Building a superpotential for a power plus a logarithm, one function at a time

In the continuum in three dimensions, H = −∇² + V(r) (ħ = 1, mass ½), with V(r) = r² + 0.2 ln r. Bound the lowest level E with ℓ = 3 and with ℓ = 6 by factorizing H. Errors are relative to the kinetic energy.

Bounds are rounded outwards (lower ones down, upper ones up). Errors come from the printed numbers, unless stated otherwise; those marked "under" are worst cases, rounded up.

For ℓ = 3 and any φ(r), let A = d/dr − 4/r + φ. On reduced radial functions H = A†A + L, where L = V + φ′ + 8φ/r − φ², so E ≥ inf L (Barta), as A†A ≥ 0. If the solution of Au = 0 has a finite norm and energy, it gives the upper bound ⟨L⟩. Maximizing inf L is a convex problem. Of 33 candidate terms, each step adds the one that does best and can be rounded and proved in interval arithmetic, with near ties going to the shorter formula. A few of the others, picked by rank, are compared with it, using unrounded and uncertified optima. The tables give each step's bounds, L at a few radii, and the time to round and prove the lower bound. Errors are measured from the middle of the node count's interval.

1. Alone, √r leaves an error of 11%. Using √(0.5 + r) instead would make it 1.2 times as large, and using a constant instead would make it 2.0 times as large. With φ = 1.4√r, L = 11.9/√r − 1.96r + r² + 0.2 ln r ≥ 8.63, tightest at r ≈ 2.0. Here u = r⁴ exp(−14r^(3/2)/15).
2. Adding r removes 99.9% of the error. That gain would be 94% as large with r/√(1 + r²), under 1% with e^(−r) and under 1% with 1/r. With φ = 0.0343√r + 0.98794r, L = 0.29155/√r + 8.89146 − 0.00117649r − 0.067772684r^(3/2) + 0.0239745564r² + 0.2 ln r ≥ 9.138, tightest at r ≈ 1.1 and 2.3. Here u = r⁴ exp(−343r^(3/2)/15000 − 0.49397r²).
3. Adding r e^(−r) removes 98% of the error. That gain would be 86% as large with r e^(−0.04r²), 60% with 1/(5 + r) and 46% with 1/r. With φ = 0.02513√r + 0.992915r + 0.0113444r e^(−r), L = 0.213605/√r + 8.936235 − 0.0006315169r − 0.0499039079r^(3/2) + 0.014119802775r² + 0.2 ln r + 0.1020996e^(−r) − 0.0113444r e^(−r) − 0.000570169544r^(3/2) e^(−r) − 0.022528049852r²e^(−r) − 0.00012869541136r²e^(−2r) ≥ 9.1382963, tightest at r ≈ 1.0 and 1.9.

A validated node count gives 9.13830185 < E < 9.13830186, with a kinetic energy near 4.55.
step | lower | error | upper | error | L(0.9) | L(1.5) | L(2) | L(2.6) | L(3) | time
1 | 8.63 | 11% | 9.26 | 2.7% | 11.57 | 9.11 | 8.63 | 9.24 | 10.21 | 5 ms
2 | 9.138 | 0.0066% | 9.138301937 | 1.8×10⁻⁶% | 9.13820 | 9.13827 | 9.13810 | 9.13825 | 9.13959 | 30 ms
3 | 9.1382963 | 0.00012% | 9.138301857 | under 2×10⁻⁷% | 9.1383077 | 9.1383051 | 9.1382966 | 9.1383007 | 9.1383017 | 80 ms

Refitting without one term multiplies the final unrounded error by ∞ (√r), 12000 (r) and 61 (r e^(−r)). At step 3 the dual optimum (uncertified), the lowest-energy distribution that these terms can't rule out, puts probabilities 0.081, 0.710 and 0.209 at r ≈ 1.00, 1.94 and 2.85. Its ⟨r⟩ ≈ 2.05 and ⟨V⟩ ≈ 4.59 compare with the true 2.05 and 4.59.

For ℓ = 6, L = V + φ′ + 14φ/r − φ².

1. Alone, √r leaves an error of 6.8%. Using √(0.5 + r) instead would make it 1.2 times as large, and using a constant instead would make it 2.0 times as large. With φ = 1.6√r, L = 23.2/√r − 2.56r + r² + 0.2 ln r ≥ 14.68, tightest at r ≈ 2.6. Here u = r⁷ exp(−16r^(3/2)/15).
2. Adding r removes 99.96% of the error. That gain would be 96% as large with r e^(−0.5r). With φ = 0.0231√r + 0.99284r, L = 0.33495/√r + 14.8926 − 0.00053361r − 0.045869208r^(3/2) + 0.0142687344r² + 0.2 ln r ≥ 15.19415, tightest at r ≈ 2.8. Here u = r⁷ exp(−0.0154r^(3/2) − 0.49642r²).

A validated node count gives 15.19433153 < E < 15.19433155, with a kinetic energy near 7.55.
step | lower | error | upper | error | L(2) | L(2.2) | L(2.7) | L(3.2) | L(4) | time
1 | 14.68 | 6.8% | 15.31 | 1.5% | 15.42 | 15.01 | 14.70 | 15.25 | 17.64 | 6 ms
2 | 15.19415 | 0.0024% | 15.194331564 | under 5×10⁻⁷% | 15.19434 | 15.19432 | 15.19417 | 15.19431 | 15.19655 | 20 ms

At step 2 the dual optimum (uncertified), the lowest-energy distribution that these terms can't rule out, puts probabilities 0.11 and 0.89 at r ≈ 1.41 and 2.85. Its ⟨r⟩ ≈ 2.69 and ⟨V⟩ ≈ 7.64 compare with the true 2.68 and 7.64.

These factorizations alone put the excitation energy between 6.05584 and 6.05604.